A Delsarte–Yudin test of a set of 6 × 3 product states as a ground state of 1/(r² + 2) on ℂP³

N = 18 pure states of a system with 4 levels act as classical particles. Unit vectors x and y have the distance r = √(1 − |⟨x,y⟩|²). The energy E sums 1/(r² + 2) over all 153 pairs, and E₀ is its minimum. The candidate is the products of one each of a qubit's 6 Pauli eigenstates and a qubit's 3 trine states.

Bounds are rounded outwards (lower ones down, upper ones up). Unlike other decimals, differences from a bound (also as percentages) use its printed value.

Squared overlaps multiply. Within the factors they are 1 (×1), 1/2 (×4), 0 (×1); 1 (×1), 1/4 (×2).

With t = |⟨x,y⟩|², a pair has f(t) = 1/(3 − t). The zonal polynomials of ℂP³ are P₁ = (4t − 1)/3, P₂ = (15t² − 10t + 1)/6, P₃ = (56t³ − 63t² + 18t − 1)/10, … Decimals are calculated from unrounded values, and then rounded.
t | partners n | f | P₁ | P₂ | P₃
0 | 3 | 1/3 | −1/3 | 1/6 | −1/10
1/8 | 8 | 8/23 | −1/6 | −1/384 | 3/80
1/4 | 2 | 4/11 | 0 | −3/32 | 7/160
1/2 | 4 | 2/5 | 1/3 | −1/24 | −3/40
So E/N = ½ Σ n f = 7729/2530. The candidate's structure factors S_k = 1 + Σ n P_k are S₁ = 0, S₂ = 9/8, S₃ = 63/80, so it's a 1-design. Any configuration's S_k are sums of squares, and for h = Σ c_k P_k,
2E/N = 18c₀ − h(1) + Σ n (f − h) + Σ_(k≥1) c_k S_k.
A bound needs h ≤ f and c₁, c₂, … ≥ 0.

Interpolating f at its own 0, 1/8, 1/8, 1/4, 1/4, 1/2, 1/2 gives Newton coefficients 1/3, 8/69, 64/1587, 256/17457, 1024/192027, 2048/960135, 4096/4800675, and h = 0.365581 + 0.10697 P₁ + 0.0226404 P₂ + 0.00403162 P₃ + 0.00063637 P₄ + (8.64525×10⁻⁵) P₅ + (7.95537×10⁻⁶) P₆. It proves E₀/N ≥ 3.0402, and misses the candidate by (c₂S₂ + c₃S₃ + c₄S₄ + c₅S₅ + c₆S₆)/2 ≈ 0.0147.

In an ideal 2-design, the 17 partners would have Σt = 7/2, Σt² = 4/5. Radau quadrature puts them at 0 and the root of 35t − 8, with weights 1.69, 15.31. The divided differences of f at 0, 8/35, 8/35 are
order 0: 1/3, 35/97, 35/97
order 1: 35/291, 1225/9409
order 2: 1225/28227
Newton's products expand as
t = 1/4 + (3/4) P₁
t(t − 8/35) = 3/70 + (23/70) P₁ + (2/5) P₂
So h = 13747/37636 + (11795/112908) P₁ + (490/28227) P₂. The slack f − h = (1225/28227)t(t − 8/35)²/(3 − t) is nonnegative on [0, 1). Hence E₀/N ≥ (18c₀ − h(1))/2 = (18 × 13747/37636 − 4583/9409)/2, and
3.0438 ≤ E₀/N ≤ 3.0550.

These bounds differ by 0.0112, which is 21% of the 0.0525 saved over random positions. Of the slack, 0.7% comes from t = 1/8, under 0.1% from t = 1/4, 11.5% from t = 1/2 and 87.8% from S₂. The candidate is not a ground state: numerical descent reaches a verified E/N ≤ 3.0440, which is below the candidate's E/N by 0.0109, or 97% of the gap. So 3.0438 ≤ E₀/N ≤ 3.0440.

Lower degrees give 3.042 (degree 1, contacts at 0.206).